Is there a gap in a qubit chain with the moves 0001 ↔ 0010 and 0110 ↔ 1010?

Each site of an infinite chain has the states |0⟩, |1⟩, and H = Σhᵢ, where hᵢ acts on 4 consecutive sites as P₁ + P₂ + 2P₃, with orthogonal projectors on
P₁: |0001⟩ + 2|0010⟩
P₂: 3|0110⟩ − |1010⟩
P₃: |1011⟩
Bound Δ, the infimum of the positive spectrum over all finite defects and domain walls between zero-energy states.

All bounds are rounded outwards (lower ones down, upper ones up). The percentage width comes from the printed bounds, as does the percentage after “at least”, which is rounded down.

The moves conserve the count N(1). Up to period 3, the repeating patterns on which no term acts are 0 and 1.

Upper bounds. H maps a finite defect in such patterns only to other shapes and positions of it, and any positive level among these is at least Δ (z is the Bloch phase per step, tried at ±1). A search of hundreds of defects for low levels gave these examples:
- …000 1 000… only hops, in steps of 1. On it 5H = 5 + 2z + 2z⁻¹. At z = −1 this is 1/5.
- …111 01 000… and …111 011 000… form a closed class, which stays in place. On it 10H = [[1,−3], [−3,29]]. Here the lowest level is (15 − √205)/10 ≤ 0.06822.
- …111 0011 000…, …111 0101 000…, …111 01101 000…, …111 01011 000…, …111 011011 000… and …111 011101 000… form a closed class, which stays in place. On it 10H = [[9,−3,0,0,0,0], [−3,2,−3,0,0,0], [0,−3,30,−3,0,0], [0,0,−3,30,−3,0], [0,0,0,−3,58,−3], [0,0,0,0,−3,21]]. Here the lowest level is at most 0.06169.

On 5 sites, h₁+h₂ splits the strings on which it acts into connected classes:
00001 00010 00100: [[1,2,0], [2,5,2], [0,2,4]]/5, eigenvalues 0, 3/5, 7/5
00011 00101 (and 4 more with this spectrum): [[1,2], [2,4]]/5, eigenvalues 0, 1
01011 (and 2 more with this spectrum): 2
10110 11010: [[29,−3], [−3,1]]/10, characteristic polynomial 5x² − 15x + 1, eigenvalues (15 − √205)/10, (15 + √205)/10

On 7 sites, h₁+h₂+h₃+h₄ has these lowest classes:
0000011 0000101 0000110 0001001 0001010 0010001 0010010: [[2,4,0,0,0,0,0], [4,10,0,4,0,0,0], [0,0,11,0,1,0,0], [0,4,0,10,0,4,0], [0,0,1,0,11,0,4], [0,0,0,4,0,10,4], [0,0,0,0,4,4,16]]/10, eigenvalues 0.000928, 0.445, 0.815, 1.05, …
0001110 0010110 0011010 0100110 0101010: [[2,4,0,0,0], [4,37,−3,0,0], [0,−3,10,0,−3], [0,0,0,9,−3], [0,0,−3,−3,2]]/10, characteristic polynomial 2500x⁵ − 15000x⁴ + 24450x³ − 13500x² + 1613x − 9, eigenvalues 0.00586, 0.154, 0.930, 1.13, …
0101100 0110100 1001100 1010100 (and 1 more with this spectrum): [[29,−3,0,0], [−3,10,0,−3], [0,0,9,−3], [0,−3,−3,2]]/10, characteristic polynomial 500x⁴ − 2500x³ + 3550x² − 1550x + 9, eigenvalues 0.00589, 0.924, 1.12, 2.95
0110110 0111010 1010110 1011010 1100110 1101010: [[38,−3,−3,0,0,0], [−3,1,0,0,0,0], [−3,0,30,−3,0,0], [0,0,−3,30,0,−3], [0,0,0,0,9,−3], [0,0,0,−3,−3,2]]/10, eigenvalues 0.0617, 0.0756, 1.01, 2.67, …
1011000 1101000 (and 4 more with this spectrum): [[29,−3], [−3,1]]/10, characteristic polynomial 5x² − 15x + 1, eigenvalues (15 − √205)/10, (15 + √205)/10

Lower bounds. Let εₘ be the least nonzero level of m consecutive terms with open ends. Terms more than 3 apart commute, so their products are ≥ 0, and ‖h‖ ≤ 2. Squaring the block and adding its translates, as Knabe did, then gives Δ ≥ (mεₘ − 3² × 2)/(m − 3), which no length below makes positive. More flexibly, a semidefinite program makes Σᵢⱼhᵢhⱼ/(m − |i − j|) − γΣhᵢ/m + Y⊗1 − 1⊗Y ≥ 0 on the block, where Y acts on the excited states of m − 1 terms, within each class of strings that they connect. Over all translates Y cancels and only distant products are missing, so H² ≥ γH and Δ ≥ γ.
m | largest matrix | εₘ ≥ | in the class of | unknowns in Y | γ | seconds
4 | 7 | 0.000928 | 0000011 | 52 | fails (≈ −0.91) | 0.09
5 | 12 | 0.000928 | 10000011 | 178 | 0.0210 | 0.5
6 | 18 | 0.000928 | 010000011 | 537 | 0.0242 | 1
7 | 30 | 0.000928 | 0110000011 | 1520 | 0.0277 | 4
8 | 55 | 0.000928 | 00110000011 | 4539 | 0.0365 | 36
9 | 88 | 0.000928 | 001110000011 | – | not run | 0.4

What mattered at m = 7. Each version of that inequality is limited by a worst block state (uncertified), whose products at distance 0, 1, … add up to about the best γ, in units of its energy. With Y = 0 it has ≈0, ≈0, ≈0, 50, 4, <1, 46% of its energy on successive terms (averaged over degenerate states), whereas Y forces equal shares.
version | % of its energy in the leading parts of h | products by distance | γ
Y = 0 | P₁: 99, P₂: 1 | 1.000, −0.143, −0.009, −1.505, ≈0, ≈0, ≈0 | none
no products beyond distance 3 | P₂: 75, P₃: 24, P₁: 1 | 1.2412, −1.1054, −0.0107, −0.1058 | 0.0193
full | P₂: 74, P₃: 26, the rest: <1 | 1.2622, −1.1469, −0.0390, −0.0518, 0.0015, 0.0006, 0.0012 | 0.0277

So 0.0365 ≤ Δ ≤ 0.06169, a width of 41% of the upper bound. The level ε₉ ≤ 0.000929, with ≈0, ≈0, ≈0, ≈0, ≈0, 49, 10, <1, 41% of its energy on successive terms (averaged over its degenerate states), lies at least 97% below Δ: the ends put it inside the bulk gap.